Slicing a valley into transverse oscillators

(a) A particle in two dimensions has H = −∇² + V with V = x⁴/2 − 3x³ + (x²/2 + 1)²(y − x/4)² (ħ²/2m = 1). E₀ is its lowest energy. Bound E₀ from below by solving for y at fixed x, and from above by a trial state.
(b) As in (a), with V = x⁴ − 3x³ + (x²/2 + 1)²(y − x/4)².
(c) As in (a), with V = 3x⁴ − 3x³ + (x²/2 + 1)²(y − x/4)².

Bounds are rounded outwards (lower ones down, upper ones up). Gaps and percentages come from the rounded numbers as printed.

(a) At fixed x the y oscillator has energy at least x²/2 + 1. So E₀ is at least the lowest level of a particle on the line, for which now V = x⁴/2 − 3x³ + x²/2 + 1. For real W(x), integrating ‖ψ′ + Wψ‖² by parts gives H = A†A + U, with A = d/dx + W and U = V + W′ − W². As A†A ≥ 0, E₀ ≥ inf U, and a number lies under U if the difference can be written with no negative term.

With W = bx² + a, U = (1/2 − b²)x⁴ − 3x³ + (1/2 − 2ab)x² + 2bx + 1 − a², and inf U is largest near a = −7.42 and b = 0.394. For W = 2x²/5 − 37/5,
  W′ = 4x/5 and W² = 4x⁴/25 − 148x²/25 + 1369/25
  U = 17x⁴/50 − 3x³ + 321x²/50 + 4x/5 − 1344/25
  U + 325/6 = 17x⁴/50 − 3x³ + 321x²/50 + 4x/5 + 61/150 = (17/50)(x² − 75x/17 − 1/3)² + (37/1275)(x − 255/74)² + 809/33300 ≥ 0
so E₀ ≥ −325/6 > −54.17.

With W = kx² + bx + a, U = (1/2 − k²)x⁴ − (2bk + 3)x³ + (−2ak − b² + 1/2)x² + (2k − 2ab)x − a² + b + 1, and inf U is largest near a = −5.86, b = −1.56 and k = 0.669. For W = 2x²/3 − 47x/30 − 29/5,
  W′ = 4x/3 − 47/30 and W² = 4x⁴/9 − 94x³/45 − 4751x²/900 + 1363x/75 + 841/25
  U = x⁴/18 − 41x³/45 + 5201x²/900 − 421x/25 − 5131/150
  U + 2661/50 = (x − 4)²[(1/18)(x − 21/5)² + 1/24] + (27/200)(x − 40/9)² ≥ 0
so E₀ ≥ −2661/50 = −53.22.

Upper bound, in the plane. Under ψ², let x and y − κx/4 be independent Gaussians with variances α and β, and means x₀ and 0. The Gaussian has ⟨H⟩ = 1/(4α) + 1/(4β) + κ²/(64β) + x₀⁴/2 − 3x₀³ + 3x₀²α − 9x₀α + 3α²/2 + β(x₀⁴/4 + 3x₀²α/2 + x₀² + 3α²/4 + α + 1) + (1 − κ)²(x₀⁶/64 + 15x₀⁴α/64 + x₀⁴/16 + 45x₀²α²/64 + 3x₀²α/8 + 15α³/64 + x₀²/16 + 3α²/16 + α/16), and α = 1/8, β = 1/20, κ = 1 and x₀ = 13/3 give E₀ ≤ 2 + 5 + 5/16 − 680333/10368 + 2313859/414720 < −52.72.

So −53.22 ≤ E₀ ≤ −52.72, a gap of 3.2% of the zero-point energy (15.4). Numerically (uncertified) E₀ ≈ −52.943. On the same scale the lower bounds −54.17 and −53.22 miss it by 8.0% and 1.8%, and the upper by 1.4%. The problem on the line has its level near −53.188, so slicing causes 88% of the best lower bound's miss.

(b) At fixed x the y oscillator has energy at least x²/2 + 1. So E₀ is at least the lowest level of a particle on the line, for which now V = x⁴ − 3x³ + x²/2 + 1.

With W = ax², U = (1 − a²)x⁴ − 3x³ + x²/2 + 2ax + 1, and inf U is largest near a = 0.101. For W = x²/6,
  W′ = x/3 and W² = x⁴/36
  U = 35x⁴/36 − 3x³ + x²/2 + x/3 + 1
  U + 31/6 = 35x⁴/36 − 3x³ + x²/2 + x/3 + 37/6 = (35/36)(x² − 54x/35 − 7/5)² + (286/315)(x − 609/286)² + 743/5148 ≥ 0
so E₀ ≥ −31/6 > −5.17.

With W = bx² + a, U = (1 − b²)x⁴ − 3x³ + (1/2 − 2ab)x² + 2bx + 1 − a², and inf U is largest near a = −2.00 and b = 0.512. For W = x²/2 − 2,
  W′ = x and W² = x⁴/4 − 2x² + 4
  U = 3x⁴/4 − 3x³ + 5x²/2 + x − 3
  U + 37/12 = 3x⁴/4 − 3x³ + 5x²/2 + x + 1/12 = (3/4)(x² − 2x − 1/3)² ≥ 0
so E₀ ≥ −37/12 > −3.09.

Upper bound, in the plane. The Gaussian has ⟨H⟩ = 1/(4α) + 1/(4β) + κ²/(64β) + x₀⁴ − 3x₀³ + 6x₀²α − 9x₀α + 3α² + β(x₀⁴/4 + 3x₀²α/2 + x₀² + 3α²/4 + α + 1) + (1 − κ)²(x₀⁶/64 + 15x₀⁴α/64 + x₀⁴/16 + 45x₀²α²/64 + 3x₀²α/8 + 15α³/64 + x₀²/16 + 3α²/16 + α/16), and α = 1/6, β = 1/6, κ = 1 and x₀ = 2 give E₀ ≤ 3/2 + 3/2 + 3/32 − 83/12 + 163/96 = −17/8 < −2.12.

So −3.09 ≤ E₀ ≤ −2.12, a gap of 16% of the zero-point energy (6.19). Numerically (uncertified) E₀ ≈ −2.352. On the same scale the lower bounds −5.17 and −3.09 miss it by 46% and 12%, and the upper by 3.7%. The problem on the line has its level near −2.437, so slicing causes 12% of the best lower bound's miss.

(c) At fixed x the y oscillator has energy at least x²/2 + 1. So E₀ is at least the lowest level of a particle on the line, for which now V = 3x⁴ − 3x³ + x²/2 + 1.

With W = ax, U = 3x⁴ − 3x³ + (1/2 − a²)x² + a + 1, and inf U is largest near a = 0.814. For W = x,
  W′ = 1 and W² = x²
  U = 3x⁴ − 3x³ − x²/2 + 2
  U − 4/3 = 3x⁴ − 3x³ − x²/2 + 2/3 = 3(x² − x/2 − 1/3)² + (3/4)(x − 2/3)² ≥ 0
so E₀ ≥ 4/3 > 1.333.

With W = bx + a, U = 3x⁴ − 3x³ + (1/2 − b²)x² − 2abx − a² + b + 1, and inf U is largest near a = −0.373 and b = 1.30. For W = 4x/3 − 1/3,
  W′ = 4/3 and W² = 16x²/9 − 8x/9 + 1/9
  U = 3x⁴ − 3x³ − 23x²/18 + 8x/9 + 20/9
  U − 7/4 = 3x⁴ − 3x³ − 23x²/18 + 8x/9 + 17/36 = 3(x² − x/2 − 7/20)² + (13/180)(x − 29/26)² + 29/1950 ≥ 0
so E₀ ≥ 7/4 = 1.75.

Upper bound, in the plane. The Gaussian has ⟨H⟩ = 1/(4α) + 1/(4β) + κ²/(64β) + 3x₀⁴ − 3x₀³ + 18x₀²α − 9x₀α + 9α² + β(x₀⁴/4 + 3x₀²α/2 + x₀² + 3α²/4 + α + 1) + (1 − κ)²(x₀⁶/64 + 15x₀⁴α/64 + x₀⁴/16 + 45x₀²α²/64 + 3x₀²α/8 + 15α³/64 + x₀²/16 + 3α²/16 + α/16), and α = 1/4, β = 3/7, κ = 1/2 and x₀ = 1/4 give E₀ ≤ 1 + 7/12 + 7/768 + 63/256 + 4251/7168 + 11533/1048576 < 2.443.

So 1.750 ≤ E₀ ≤ 2.443, a gap of 26% of the zero-point energy (2.71). Numerically (uncertified) E₀ ≈ 2.3898. On the same scale the lower bounds 1.333 and 1.750 miss it by 39% and 24%, and the upper by 2.0%. The problem on the line has its level near 2.3627, so slicing causes 4.2% of the best lower bound's miss.